The spin of five strongly repelling electrons on a six-site cluster with eight bonds

The six sites have one orbital each, and the eight bonds are 1–2–3, 4–5–6, 1–3, 1–6, 2–4 and 2–5. The Hamiltonian is H = −t Σ hᵢⱼ + U Σ nᵢ↑nᵢ↓, where hᵢⱼ = Σσ (c†ᵢσ cⱼσ + h.c.) hops along a bond. Here t = −1, so energies are in units of |t|.

This finite Hubbard model holds five electrons, and E(S) is its lowest energy with total spin S. Which spin does the ground state have at large U, and from which U on can that be proved?

Each U that suffices for the proof is rounded up (after a tiny safety margin that can shift even round values), as are bounds marked ≤, and any U up to which a trial state wins is rounded down. Ratios and percentages come from the printed numbers.

The one-electron levels are −2, −1.3429, −1, 0.5293, 1 and 2.8136. The fully polarized state fills the lowest five, for an energy of −2.8136 at any U. There is one hole, and the product of the matrix elements −t is positive around every loop, so Nagaoka's theorem puts that state among the lowest at U = ∞. Let T be the hopping, P project on states with no doubly occupied site, and Q = 1 − P. At U = ∞ only PTP is left.

S | multiplets in P | in Q | lowest of T | lowest of PTP
1/2 | 30 | 180 | −7.6858 | −2.67984
3/2 | 24 | 60 | −5.8136 | −2.74896
5/2 | 6 | 0 | −2.8136 | −2.81361

The sextet wins at U = ∞, and since that state feels no repulsion, its energy E* ≈ −2.81361 is an upper bound at every U. For another spin, let γ be the height of PTP above E*, and κ the depth of T below E*, so that Q(H − E*)Q ≥ U − κ. With B = QTP, the Schur complement shows that this spin lies above E* once U > κ + ‖B(PTP − E*)⁻¹B†‖, and more crudely once U > κ + ‖B‖²/γ. For S = 3/2 the crude value is about 3.0000 + 12.216/0.06465. Keeping all of QHQ gives the exact U at which the spin passes E*. Each value is rounded up and verified (0.06 s in all), and covers every larger U.

S | κ | γ | ‖B‖² | U that suffices: crude | with the resolvent | with all of QHQ
1/2 | 4.8722 | 0.13377 | 17.920 | 139 | 63.7 | 58
3/2 | 3.0000 | 0.06465 | 12.216 | 192 | 65.8 | 61.8

So the ground state is a sextet for every U ≥ 61.8. The crude test asks for 3.1 times that, and the resolvent for 1.06 times. Trial states show where full polarization fails. Moving the top electron to the lowest orbital with its spin reversed gains 3.0000, and costs U times the double occupancy Σ⟨nᵢ↑⟩⟨nᵢ↓⟩ = 2×0.568×0.250 + 0.697×0.250 + 0.908×0.250 ≈ 0.685. A Gutzwiller factor g on the doubly occupied amplitudes trades one for the other.

g | ⟨T⟩ − E* ≤ | double occupancy ≤ | beats E* for U <
1 | −2.9999 | 0.68528 | 4.37
0.7 | −2.8354 | 0.51619 | 5.49
0.5 | −2.3881 | 0.35248 | 6.77
0.3 | −1.4513 | 0.16386 | 8.85
0.2 | −0.7747 | 0.08012 | 9.66
0.1 | −0.0036 | 0.02131 | 0.16
0.05 | 0.3928 | 0.00542 | never

The best state with one reversed spin beats E* up to U = 61.7. The threshold for full polarization therefore lies between 61.7 and 61.8. The table's best Gutzwiller state gets to 16% of the latter. Uncertified values of E(S) − E*, for the spins that depend on U, are:

U | S = 1/2 | S = 3/2
2 | −3.180 | −1.849
5 | −1.741 | −0.918
10 | −0.817 | −0.390
20 | −0.300 | −0.144
50 | −0.022 | −0.016
100 | 0.057 | 0.025
200 | 0.096 | 0.045

Other electron numbers N < 6 go the same way.

N | E* | other S | κ | γ | ‖B‖² | U with the resolvent | with all of QHQ
2 | −3.3429 (S = 1) | 0 | 0.6571 | 0.2894 | 11.89 | 10.8 | 6.78
3 | −4.3429 (S = 3/2) | 1/2 | 1.0000 | 0.2144 | 12.77 | 14 | 10.2
4 | −4.1874 (S = 1) | 0 | 2.4984 | 0.0787 | 17.64 | 72.8 | 68.2
4 | the same | 2 | −0.3738 | 0.3738 | 0.00 | 0 | 0